The ¹F terms of f⁶ with a reversed quadrupole force: a test of Hund's first rule by pair counting

Six electrons occupy the 14 states of one l = 3 shell, without spin–orbit coupling. They interact with the Slater–Condon parameters F₂ = −10, F₄ = 9 and F₆ = 1 (F₂ = F²/225, F₄ = F⁴/1089, F₆ = F⁶/7361.64, and F⁰ is dropped). Bound E, the lowest of the four ¹F terms, and compare it with the term that Hund's rules pick.

Bounds are rounded outwards (lower ones down, upper ones up). Gaps and percentages come from the printed numbers.

H = Σ V_λ n_λ, where n_λ counts the pairs of orbital angular momentum λ, and the V_λ for λ = 0, 1, … are
¹S: 60 F₂ + 198 F₄ + 1716 F₆ = 2898
³P: 45 F₂ + 33 F₄ − 1287 F₆ = −1440
¹D: 19 F₂ − 99 F₄ + 715 F₆ = −366
³F: −10 F₂ − 33 F₄ − 286 F₆ = −483
¹G: −30 F₂ + 97 F₄ + 78 F₆ = 1251
³H: −25 F₂ − 51 F₄ − 13 F₆ = −222
¹I: 25 F₂ + 9 F₄ + F₆ = −168
Hund's term ⁷F occurs once and contains the determinant with m = 3, 2, 1, 0, −1, −2 up. That has n₁ = 15/7, n₃ = 5 and n₅ = 55/7, so E(⁷F) = −7245.

Minimizing ⟨H⟩ over mean n_λ ≥ 0, under conditions that every state obeys, bounds E from below. Of the 15 pairs, spin 0 makes Y = n₁ + n₃ + n₅ = S(S + 1)/2 + 3·6·4/8 = 9 triplets. L = 3 fixes X = 2 n₁ + 6 n₂ + 12 n₃ + 20 n₄ + 30 n₅ + 42 n₆ at 12 + 6·4·12 = 300. So E ≥ −12663, at n₁ = 111/14, n₅ = 15/14 and n₆ = 6. The squares of the charge and spin multipoles of rank k ≤ 6 can't be negative: G_k = 6 + 2 Σ R_k n_λ ≥ 0 and G′_k = 18 + 2 (Σ_(λ odd) − 3 Σ_(λ even)) R_k n_λ ≥ 0, with the 6j symbol R_k = 7(−1)^λ{3 3 λ; 3 3 k}. With v particles unpaired (the seniority), the quasi-spin Casimir gives n₀ = (6 − v)(10 − v)/28. The levels divide into 1 with v = 4 and 3 with v = 6, so n₀ ≤ 3/7.

Each step imposes the violated condition that raises the bound most. Bounds come from the unrounded minima.
1. G₆ = 6 + (1716 n₀ − 1287 n₁ + 715 n₂ − 286 n₃ + 78 n₄ − 13 n₅ + n₆)/858 is −5.90 there. Imposing G₆ ≥ 0 gives E ≥ −9718, at n₁ ≈ 5.16, n₂ = 211/98, n₅ ≈ 3.84 and n₆ = 377/98. In its place, G′₁ (which was −23) would give −10041 and G₃ (which was −1.0) would give −12402.
2. G₃ = 6 − (6 n₀ + 3 n₁ − n₂ − 3 n₃ − n₄ + 3 n₅ − n₆)/3 is −1 there. Imposing G₃ ≥ 0 gives E ≥ −9616, at n₁ ≈ 4.99, n₂ ≈ 2.04, n₃ = 1/2, n₅ ≈ 3.51 and n₆ ≈ 3.96.
Now all 12 hold. The linear program's multipliers give a certificate, in which no term after the first is negative in this sector. Using Σ n_λ = 15,
H = −942309/98 + (6045/2) n₀ + 1749 n₄ + (24453/49) G₆ + (1431/14) G₃ + (2064/7) (Y − 9) + (477/28) (X − 300) ≥ −942309/98.

The best ¹F vector in 92 determinants, with n_λ ≈ 0.01, 2.32, 2.13, 2.96, 1.21, 3.72, 2.65, gives E ≤ −5274. Its excess of 4342 over −9616 comes from the certificate's terms (multiplier times value in the unrounded state), led by 1749·1.21 for n₄ (49%), (24453/49)·3.39 for G₆ (39%) and (1431/14)·4.89 for G₃ (12%). The linear program (2 ms) leaves a gap of 220% of 1971, that vector's distance to ⁷F. For O cubic in the fermion operators, O†O + OO† ≥ 0 has no three-body part. These T1 and T2 conditions (90 ms) raise the bound to −7787 (gap 127%).
So −542 ≤ E − E(⁷F) ≤ 1971, with the lower bound from the run with T1 and T2, whose own certificate isn't printed. That leaves their order unproved.

Lower and upper bounds on the lowest term of each of these types, measured from ⁷F:
term | how many | linear program | + T1, T2 | at most
¹S | 4 | −2575 | −799 | 2214
¹P | 1 | −2541 | −757 | 3322
¹D | 6 | −2473 | −764 | 1839
¹F | 4 | −2371 | −542 | 1971
¹G | 8 | −2235 | −240 | 888
¹H | 4 | −1923 | 142 | 2197
¹I | 7 | −1515 | 609 | 1781
¹K | 3 | −1039 | 1175 | 3195
¹L | 4 | −495 | 1889 | 2827